Ground-state bootstrap of coupled anharmonic modes

On the whole of ℝ³, with ħ = 1, H = ½(p_x² + p_y² + p_z²) + V and
  V = −(x² + y² + z²) + 0.25(x⁴ + y⁴ + z⁴) + 3[(x² − y²)² + (x² − z²)² + (y² − z²)²] + x².
Bound the ground energy E₀ on both sides.

Bounds, including derived ones, are rounded outwards (lower ones down, upper ones up). Widths and growth factors come from the printed numbers, and keep two significant digits.

Expanded, V = 6.25x⁴ − 6x²y² − 6x²z² + 6.25y⁴ − 6y²z² + 6.25z⁴ − y² − z². The ground state is invariant under z → −z, y → −y, x → −x and (y, z) → (z, y). The partial derivatives of V are
  V_x = 25x³ − 12xy² − 12xz²
  V_y = −12x²y + 25y³ − 12yz² − 2y
  V_z = −12x²z − 12y²z + 25z³ − 2z
Stationarity, ⟨[H, O]⟩ = 0, gives
  O = xp_x: ⟨p_x²⟩ = 25⟨x⁴⟩ − 12⟨x²y²⟩ − 12⟨x²z²⟩
  O = yp_y: ⟨p_y²⟩ = −12⟨x²y²⟩ + 25⟨y⁴⟩ − 12⟨y²z²⟩ − 2⟨y²⟩
So E₀ = ⟨ε⟩, with ε = 18.75x⁴ − 18x²y² − 18x²z² + 18.75y⁴ − 18y²z² + 18.75z⁴ − 2y² − 2z².

Every state has ⟨O†O⟩ ≥ 0, and the ground state also has ⟨O†[H, O]⟩ ≥ 0, as O cannot lower its energy. For O = ∂_x + W, with a polynomial W, these are ⟨P⟩ ≥ 0 and ⟨N⟩ ≥ 0, where
  P = xV_x + W² − W_x, N = ½V_xx − 2WV_x + 0.5|∇W|², and likewise in the other variables.

From below:
  O = ∂_x + 0.4x: P₁ = 25x⁴ − 12x²y² − 12x²z² + 0.16x² − 0.4
  O = ∂_y + 0.3y: P₂ = −12x²y² + 25y⁴ − 12y²z² − 1.91y² − 0.3
  O = ∂_z + 0.3z: P₃ = −12x²z² − 12y²z² + 25z⁴ − 1.91z² − 0.3
  ε − 0.5P₁ − 0.5P₂ − 0.5P₃ = 6.25x⁴ − 6x²y² − 6x²z² + 6.25y⁴ − 6y²z² + 6.25z⁴ − 0.08x² − 1.045y² − 1.045z² + 0.5
This equals −1.2 + vᵀGv, where the positive pivots of G's Gaussian elimination show that it is a sum of squares:
  v = (z², y², x², 1), G = [6.25, −3, −3, −0.5225; −3, 6.25, −3, −0.5225; −3, −3, 6.25, −0.04; −0.5225, −0.5225, −0.04, 1.7], pivots ≈ 6.3, 4.8, 0.71, 0.11
Hence E₀ ≥ −1.2.

From above:
  O = ∂_x + 13x: N₄ = −650x⁴ + 312x²y² + 312x²z² + 37.5x² − 6y² − 6z² + 84.5
  O = ∂_y + 13y: N₅ = 312x²y² − 650y⁴ + 312y²z² − 6x² + 89.5y² − 6z² + 83.5
  O = ∂_z + 13z: N₆ = 312x²z² + 312y²z² − 650z⁴ − 6x² − 6y² + 89.5z² + 83.5
  −ε − 0.033N₄ − 0.033N₅ − 0.033N₆ = 2.7x⁴ − 2.592x²y² − 2.592x²z² + 2.7y⁴ − 2.592y²z² + 2.7z⁴ − 0.8415x² − 0.5575y² − 0.5575z² − 8.2995
This equals −11.6 + vᵀGv:
  v = (z², y², x², 1), G = [2.7, −1.296, −1.296, −0.27875; −1.296, 2.7, −1.296, −0.27875; −1.296, −1.296, 2.7, −0.42075; −0.27875, −0.27875, −0.42075, 3.3005], pivots ≈ 2.7, 2.1, 0.31, 0.34
Hence E₀ ≤ 11.6.

Give weight 1 to x, y and z and weight 2 to each momentum. Both conditions, for all O up to a total weight, and stationarity, for products of two such O, form a semidefinite program in the moments. Its least and greatest ⟨H⟩ bound E₀, and its duals are checked exactly. The width between the bounds is relative to the zero-point energy, E₀ − min V ≈ 4.09.

constraints | free moments | lower | upper | width | seconds
⟨V⟩ with position moments only | 6 | −1.3514 | none | — | 0.03
weight 2, without ⟨O†[H, O]⟩ ≥ 0 | 6 | −1.09 | none | — | 0.05
weight 2 (13 operators) | 6 | −1.09 | 11.22 | 3.0 | 0.08
weight 3 (32 operators) | 14 | 2.655 | 4.45 | 0.44 | 0.2
weight 4 (71 operators) | 27 | 2.7336 | 2.791 | 0.014 | 0.4
weight 5 (140 operators) | 49 | 2.736526 | 2.7377 | 2.9×10⁻⁴ | 1
weight 6 (259 operators) | 81 | 2.7366155 | 2.736630 | 3.5×10⁻⁶ | 5
weight 7 (448 operators) | 131 | 2.73661857 | 2.73661881 | 5.9×10⁻⁸ | 37

Trial states give E₀ ≤ 2.783 (Hartree product) and E₀ ≤ 2.7366205 (24 oscillator states a variable). The bootstrap's upper bound passes the first at weight 5.

With constraints left out at weight 5, each bound's distance from the opposite end of the best interval, [2.73661857, 2.73661881], grows by the factor in brackets:

restriction | lower | upper
momenta appear in no product | 2.672 (×700) | 7.94 (×4800)
no O above weight 2 mixes variables | 2.672 (×700) | 3.45 (×660)
⟨O†O⟩ only without momenta | 2.707 (×320) | 2.794 (×53)
⟨O†O⟩ only to weight 4 | 2.73628 (×3.7) | 2.7442 (×7.0)
no O of weight 5 acts on x | 2.7349 (×19) | 2.756 (×18)

The same constraints bound other means. The further columns are uncertified.

mean of | certified at weight 5 | a loose optimum at weight 2, without ⟨O†[H, O]⟩ ≥ 0 | Hartree product state
x² | [0.19865, 0.19887] | 1.416 | 0.19
y² | [0.21675, 0.21699] | 1.47 | 0.21
x²y² | [0.04950, 0.04966] | 2.08 | 0.040
y²z² | [0.05432, 0.05450] | 2.16 | 0.043
x⁴ | [0.10219, 0.10235] | 2.005 | 0.093
p_x² | [1.36666, 1.36738] | 0.18 | 1.39

The loose optimum has ⟨x⁴⟩/⟨x²⟩² = 1.00, as if |x| took a single value, while the true ratio is in [2.583, 2.594]. O = y + 0.16x²y − 0.2y³ + 0.17yz² has zero mean, ⟨O[H, O]⟩ ≤ 0.4597 and ⟨O²⟩ ≥ 0.2057, so E₁ − E₀ ≤ 2.235 (diagonalization gives 2.225). The variance of y is at least 0.216, so the dipole sum rule makes its polarizability at least 4 × 0.216² ≥ 0.186.